A rational local energy for a sech-type well in two-dimensional hyperbolic space

(a) A particle in two-dimensional hyperbolic space of curvature −1 has H = −∇² + V with V = −8 sech⁴r (ħ²/2m = 1), where r is the distance from a fixed point. E₀ is its lowest energy. Bound E₀ by Barta's inequality, with a polynomial factor in the positive function, and by a trial state.
(b) As in (a), with V = −20 sech⁴r.
(c) As in (a), with V = −36 sech⁴r.

Bounds are rounded outwards (lower ones down, upper ones up). Gaps and percentages come from the rounded numbers as printed.

(a) The ground state has no node, so work among radial states. Here ∇²ψ = ψ″ + ψ′ coth r, with weight sinh r. Put y = sech²r ∈ (0, 1], so that y′ = −2y tanh r, tanh²r = 1 − y and V = −8y².

If ψ > 0 and U = Hψ/ψ, the energy of any gψ is ∫ψ²(g′² + Ug²) with the same weight, so E₀ ≥ inf U.

Take ψ = φ = (sech r)^(7/3). Then
  ψ′/φ = −(7/3) tanh r
  ∇²ψ/φ = 28/9 − 70y/9
  U = −28/9 + 70y/9 − 8y²
  U + 10/3 = 2/9 + 70y/9 − 8y² = (1 − y)(2/9 + 8y) ≥ 0
so E₀ ≥ −10/3 > −3.3334.

Take ψ = (1 + 5y/3)φ with φ = (sech r)^(5/3). Then
  ψ′/φ = (−5/3 − 55y/9) tanh r
  ∇²ψ/φ = 10/9 + 320y/27 − 770y²/27
  U = (−10/9 − 320y/27 + 554y²/27 − 40y³/3)/(1 + 5y/3)
  (3 + 5y)(U + 13/6) = 19/6 − 445y/18 + 554y²/9 − 40y³ = (1 − y)[40(y − 97/360)² + 851/3240] ≥ 0
so E₀ ≥ −13/6 > −2.1667.

Upper bound, from the last function. Averaging over the normalized φ², ⟨yⁿ⁺¹⟩/⟨yⁿ⟩ = (6n + 7)/(6n + 13), so ⟨y⟩ = 7/13, ⟨y²⟩ = 7/19, ⟨y³⟩ = 7/25 and ⟨y⁴⟩ = 7/31. Then
  norm = ⟨1 + 10y/3 + 25y²/9⟩ = 1 + 70/39 + 175/171 = 8488/2223
  kinetic = ⟨25/9 + 475y/27 + 1375y²/81 − 3025y³/81⟩ = 25/9 + 3325/351 + 9625/1539 − 847/81 = 53672/6669
  potential = ⟨−8y² − 80y³/3 − 200y⁴/9⟩ = −56/19 − 112/15 − 1400/279 = −409024/26505
and E₀ ≤ (53672/6669 − 409024/26505)/(8488/2223) < −1.9338.

So −2.1667 ≤ E₀ ≤ −1.9338, a gap of 11% of the binding energy (2.19 below the continuum at 1/4). Numerically (uncertified) E₀ ≈ −1.93537. On the same scale the lower bounds −3.3334 and −2.1667 miss it by 64% and 11%, and the upper by 0.072%.

(b) Put y = sech²r ∈ (0, 1], so that y′ = −2y tanh r, tanh²r = 1 − y and V = −20y².

Take ψ = φ = sech⁴r. Then
  ψ′/φ = −4 tanh r
  ∇²ψ/φ = 12 − 20y
  U = −12 + 20y − 20y²
  U + 12 = 20y − 20y² = 20y(1 − y) ≥ 0
so E₀ ≥ −12.

Take ψ = (1 + 2y)φ with φ = (sech r)^(7/2). Then
  ψ′/φ = (−7/2 − 11y) tanh r
  ∇²ψ/φ = 35/4 + 135y/4 − 143y²/2
  U = (−35/4 − 135y/4 + 103y²/2 − 40y³)/(1 + 2y)
  (1 + 2y)(U + 31/3) = 19/12 − 157y/12 + 103y²/2 − 40y³ = (1 − y)[40(y − 23/160)² + 1453/1920] ≥ 0
so E₀ ≥ −31/3 > −10.334.

Upper bound, from the last function. Averaging over the normalized φ², ⟨yⁿ⁺¹⟩/⟨yⁿ⟩ = (n + 3)/(n + 4), so ⟨y⟩ = 3/4, ⟨y²⟩ = 3/5, ⟨y³⟩ = 1/2 and ⟨y⁴⟩ = 3/7. Then
  norm = ⟨1 + 4y + 4y²⟩ = 1 + 3 + 12/5 = 32/5
  kinetic = ⟨49/4 + 259y/4 + 44y² − 121y³⟩ = 49/4 + 777/16 + 132/5 − 121/2 = 2137/80
  potential = ⟨−20y² − 80y³ − 80y⁴⟩ = −12 − 40 − 240/7 = −604/7
and E₀ ≤ (2137/80 − 604/7)/(32/5) = −33361/3584 < −9.308.

So −10.334 ≤ E₀ ≤ −9.308, a gap of 11% of the binding energy (9.57 below the continuum at 1/4). Numerically (uncertified) E₀ ≈ −9.3195. On the same scale the lower bounds −12.000 and −10.334 miss it by 28% and 11%, and the upper by 0.12%.

(c) Put y = sech²r ∈ (0, 1], so that y′ = −2y tanh r, tanh²r = 1 − y and V = −36y².

Take ψ = φ = (sech r)^(11/2). Then
  ψ′/φ = −(11/2) tanh r
  ∇²ψ/φ = 99/4 − 143y/4
  U = −99/4 + 143y/4 − 36y²
  U + 25 = 1/4 + 143y/4 − 36y² = (1 − y)(1/4 + 36y) ≥ 0
so E₀ ≥ −25.

Take ψ = (1 + 3y)φ with φ = sech⁵r. Then
  ψ′/φ = (−5 − 21y) tanh r
  ∇²ψ/φ = 20 + 96y − 168y²
  U = (−20 − 96y + 132y² − 108y³)/(1 + 3y)
  (1 + 3y)(U + 23) = 3 − 27y + 132y² − 108y³ = (1 − y)[108(y − 1/9)² + 5/3] ≥ 0
so E₀ ≥ −23.

Take ψ = (1 + y/15 + 22y²/15)φ with φ = (sech r)^(51/10). Then
  ψ′/φ = (−51/10 − 71y/150 − 1001y²/75) tanh r
  ∇²ψ/φ = 2091/100 − 21167y/750 + 52137y²/500 − 101101y³/750
  U = (−2091/100 + 21167y/750 − 70137y²/500 + 99301y³/750 − 264y⁴/5)/(1 + y/15 + 22y²/15)
  (15 + y + 22y²)(U + 843/40) = 99/40 + 88883y/200 − 82023y²/50 + 99301y³/50 − 792y⁴ = y(y − 3/4)²(39901/50 − 792y) + (1 − y)(1921/800 − 207y/100) + 59/800 ≥ 0
so E₀ ≥ −843/40 = −21.075.

Upper bound. The mean energy of any trial state is at least E₀. The state ψ = (sech r)^a has ⟨yⁿ⁺¹⟩/⟨yⁿ⟩ = (2a + 2n − 1)/(2a + 2n + 1), and kinetic energy 2a²/(2a + 1). So ⟨H⟩ = 2a²/(2a + 1) − 36(2a − 1)/(2a + 3), which has a minimum near a = 7.00, and a = 7 gives E₀ ≤ 98/15 − 468/17 = −5354/255 < −20.9960.

A more flexible state does better. Take ψ = (1 + y/2)φ with φ = (sech r)^(13/2), so that ψ′/φ = (−13/2 − 17y/4) tanh r. Averaging over the normalized φ², ⟨yⁿ⁺¹⟩/⟨yⁿ⟩ = (n + 6)/(n + 7), so ⟨y⟩ = 6/7, ⟨y²⟩ = 3/4, ⟨y³⟩ = 2/3 and ⟨y⁴⟩ = 3/5. Then
  norm = ⟨1 + y + y²/4⟩ = 1 + 6/7 + 3/16 = 229/112
  kinetic = ⟨169/4 + 13y − 595y²/16 − 289y³/16⟩ = 169/4 + 78/7 − 1785/64 − 289/24 = 18091/1344
  potential = ⟨−36y² − 36y³ − 9y⁴⟩ = −27 − 24 − 27/5 = −282/5
and E₀ ≤ (18091/1344 − 282/5)/(229/112) < −21.0009.

So −21.0750 ≤ E₀ ≤ −21.0009, a gap of 0.49% of the zero-point energy (15.0). Numerically (uncertified) E₀ ≈ −21.00870. On the same scale the lower bounds −25.0000, −23.0000 and −21.0750 miss it by 27%, 13% and 0.44%, and the upper bounds −20.9960 and −21.0009 by 0.085% and 0.052%.